A Schur complement for the Bose–Hubbard model on a triangle

The bonds ⟨ij⟩ are 1–2, 1–3, 2–3. N bosons have H = −Σ t(bᵢ†bⱼ + bⱼ†bᵢ) + Σ U nᵢ(nᵢ − 1)/2. Enclose the lowest eigenvalue E₀ for
  (a) N = 4; t = 1; U = 6
  (b) N = 4; t = 2; U = 1

Bounds, including intermediate ones, are rounded outwards (lower ones down, upper ones up). Percentages come from the rounded numbers as printed.

(a) Use the symmetric wavefunction ψ of the N positions, labelled by the sites' occupations. A hop from a site with n bosons then carries a factor n. No off-diagonal element is positive, so by Perron–Frobenius some ground state is nonnegative and has every symmetry. Up to the site permutations (1 2 3) and (1 2), the amplitudes (with their weights) are ψ₁ on 400 (3), ψ₂ on 310 (24), ψ₃ on 220 (18), ψ₄ on 211 (36). The weight w counts the configurations that share an amplitude, times N!/Π nᵢ!. H is symmetric for the squared norm Σ wψ², and ⟨H⟩ = Σ wψ(Hψ)/Σ wψ². On the amplitudes, H acts as
  (Hψ)₁ = 36ψ₁ − 8ψ₂
  (Hψ)₂ = −ψ₁ + 17ψ₂ − 3ψ₃ − 3ψ₄
  (Hψ)₃ = −4ψ₂ + 12ψ₃ − 4ψ₄
  (Hψ)₄ = −2ψ₂ − 2ψ₃ + 2ψ₄

Single out ψ₄, which has the lowest diagonal entry. Call its index a, and write Hₐₖ for the coefficient of ψₖ in (Hψ)ₐ. The block Q of the other amplitudes has no positive off-diagonal element. So for any positive vector u, it exceeds the diagonal matrix of the ratios dₖ = (Qu)ₖ/uₖ by a sum of squares. Eliminating those amplitudes then proves H ≥ E, if E is below every dₖ and Σₖ HₐₖHₖₐ/(dₖ − E) ≤ Hₐₐ − E. With u = (1, …, 1) the ratios are 28, 13, 8, and E = 0.46 passes:
  6/(13 − 0.46) + 8/(8 − 0.46) ≤ 1.5395 ≤ 2 − 0.46 = 1.54.

With u = (1, 3, 5) the ratios are 12, 35/3, 48/5, and E = 0.57 passes:
  6/(35/3 − 0.57) + 8/(48/5 − 0.57) ≤ 1.4267 ≤ 2 − 0.57 = 1.43.

For an upper bound, ψ = (1, 3, 5, 11) has Hψ = (12, 2, 4, 6) and ⟨H⟩ = (36 + 144 + 360 + 2376)/(3 + 216 + 450 + 4356) = 972/1675 ≤ 0.5803. Second-order perturbation theory, Hₐₐ − Σₖ HₐₖHₖₐ/(Hₖₖ − Hₐₐ), gives 2 − 2/5 − 4/5 = 0.8, provably too high.

Hence 0.57 ≤ E₀ ≤ 0.5803, a gap of 0.19% of the trial energy's depth below the best unsymmetrized configuration (at 6). Numerically (uncertified) E₀ ≈ 0.5775, so the lower bound has 73% of the slack.

(b) Now
  (Hψ)₁ = 6ψ₁ − 16ψ₂
  (Hψ)₂ = −2ψ₁ + ψ₂ − 6ψ₃ − 6ψ₄
  (Hψ)₃ = −8ψ₂ + 2ψ₃ − 8ψ₄
  (Hψ)₄ = −4ψ₂ − 4ψ₃ − 7ψ₄

Single out ψ₄. With u = (1, …, 1) the ratios are −10, −7, −6, and E = −14.22 passes:
  24/(−7 + 14.22) + 32/(−6 + 14.22) ≤ 7.2171 ≤ −7 + 14.22 = 7.22.

With u = (8, 10, 11) the ratios are −14, −36/5, −58/11, and E = −14.11 passes:
  24/(−36/5 + 14.11) + 32/(−58/11 + 14.11) ≤ 7.0943 ≤ −7 + 14.11 = 7.11.

For an upper bound, ψ = (6, 8, 9, 10) has Hψ = (−92, −118, −126, −138) and ⟨H⟩ = (−1656 − 22656 − 20412 − 49680)/(108 + 1536 + 1458 + 3600) ≤ −14.0859. Second-order perturbation theory gives −7 − 3 − 32/9 ≈ −13.556, provably too high.

Hence −14.11 ≤ E₀ ≤ −14.0859, a gap of 0.16% of the trial energy's depth below the best unsymmetrized configuration (at 1). Numerically E₀ ≈ −14.0981, so the upper bound has 51% of the slack.